Seven quantum particles joined as a network of 11 bonds: bounds from springs

Seven distinguishable particles of mass 1 move in the two-dimensional continuum at zero total momentum. They are bonded along 12, 13, 14, 15, 23, 24, 25, 37, 46, 56, 57, and H = Σpᵢ²/2mᵢ + Σ_bonds v(r), with ħ = 1. Bound the ground-state energy E for v = −1/r and v = r⁶.

Bounds are rounded outwards (lower ones down, upper ones up), and the constants in their formulas in the safe direction. Percentages come from the printed numbers.

If the kinetic energy is at least Σap², with each p conjugate to its bond, then E is at least the sum of the lowest levels e(a) of ap² + v. The naive split divides each particle's 1/2m equally among its bonds. Any springs kr²/2 on the bonds give a split that wastes nothing: if their ground state has ⟨r²⟩ = D on a bond, then a = kD²/2 and p = Σₗ⟨rₗ·r⟩pₗ/⟨r²⟩ (optimized Hall–Post). In the tables D, a and e are rounded down in turn, and sums count each bond of a row. For k = 1 the normal modes' z = ω² solve (z − 5)(z² − 5z + 5)(z³ − 12z² + 44z − 49) = 0, and are 1.38, 2.14, 3.62, 3.75, 5, 6.11, so Σω = ΣD ≈ 11.18.
bonds | naive a | D | a
12 | 1/8 + 1/8 = 1/4 | 0.89442 | 0.39999
13, 14, 23, 24 | 1/8 + 1/6 = 7/24 | 0.99006 | 0.49010
15, 25 | 1/8 + 1/8 = 1/4 | 0.93653 | 0.43854
37, 46 | 1/6 + 1/4 = 5/12 | 1.12660 | 0.63461
56, 57 | 1/8 + 1/4 = 3/8 | 1.10183 | 0.60701

For v = −1/r, scaling gives e(a) = −1/a. The best springs obey k ∝ 1/D^(3/2), solved by iteration (0.06 s) and rounded.
bond | naive e | e at k = 1 | tuned k | D | a | e
12 | −4.000 | −2.501 | 1 | 0.9523 | 0.4534 | −2.206
13 (×4) | −3.429 | −2.041 | 0.77 | 1.1346 | 0.4956 | −2.018
15 (×2) | −4.000 | −2.281 | 0.87 | 1.0473 | 0.4771 | −2.096
37 (×2) | −2.400 | −1.576 | 0.49 | 1.5288 | 0.5726 | −1.747
56 (×2) | −2.667 | −1.648 | 0.52 | 1.4771 | 0.5672 | −1.764
Summing over bonds gives E ≥ −35.850 (naive), −21.675 (k = 1) and −21.492 (tuned k). Parabolas α + 1.33 kr²/2 that touch v lie above it, so envelope theory gives Σα + Σω ≤ −16.100 + 9.305 × √1.33, and E ≤ −5.368. A Gaussian with variances sD has ⟨H⟩ ≤ 2.3261/s − 12.529/√s, so E ≤ −16.871 at s = 0.138. Write it as exp(−ρ²/4s). Any function of this hyperradius ρ sees at most −0.77537∇² − 40.621/ρ in 12 dimensions, the operator that reproduces those terms, so E ≤ −17.587.
Thus −21.492 ≤ E ≤ −17.587. Relative to the best upper bound, the three splits fall short by 104%, 23% and 22%, and the envelope misses by 69%. Tuning the springs closes 4% of the gap left at k = 1.

For v = r⁶, scaling gives e(a) ≥ 2.60938 a^(3/4). The best springs obey k ∝ D², solved by iteration (0.06 s) and rounded.
bond | naive e | e at k = 1 | tuned k | D | a | e
12 | 0.922 | 1.3124 | 0.75 | 0.99750 | 0.37312 | 1.2457
13 (×4) | 1.035 | 1.5284 | 0.86 | 1.06815 | 0.49060 | 1.5296
15 (×2) | 0.922 | 1.4061 | 0.8 | 1.02489 | 0.42015 | 1.3617
37 (×2) | 1.353 | 1.8553 | 1 | 1.14648 | 0.65720 | 1.9046
56 (×2) | 1.250 | 1.7944 | 0.97 | 1.13115 | 0.62055 | 1.8243
Summing over bonds gives E ≥ 12.112 (naive), 17.5376 (k = 1) and 17.5453 (tuned k). Parabolas α + 2.81 kr²/2 that touch v lie below it, so envelope theory gives Σα + Σω ≥ −5.886 + 10.549 × √2.81, and E ≥ 11.797. A Gaussian with variances sD has ⟨H⟩ ≤ 2.6375/s + 668.60 s³, so E ≤ 18.468 at s = 0.19. Functions of its hyperradius see at most −0.87917∇² + 0.24874 ρ⁶ in 12 dimensions, so E ≤ 18.156.
Thus 17.5453 ≤ E ≤ 18.156. Relative to the best upper bound, the three splits fall short by 33%, 3.4% and 3.4%, and the envelope misses by 35%. Tuning the springs closes 1% of the gap left at k = 1.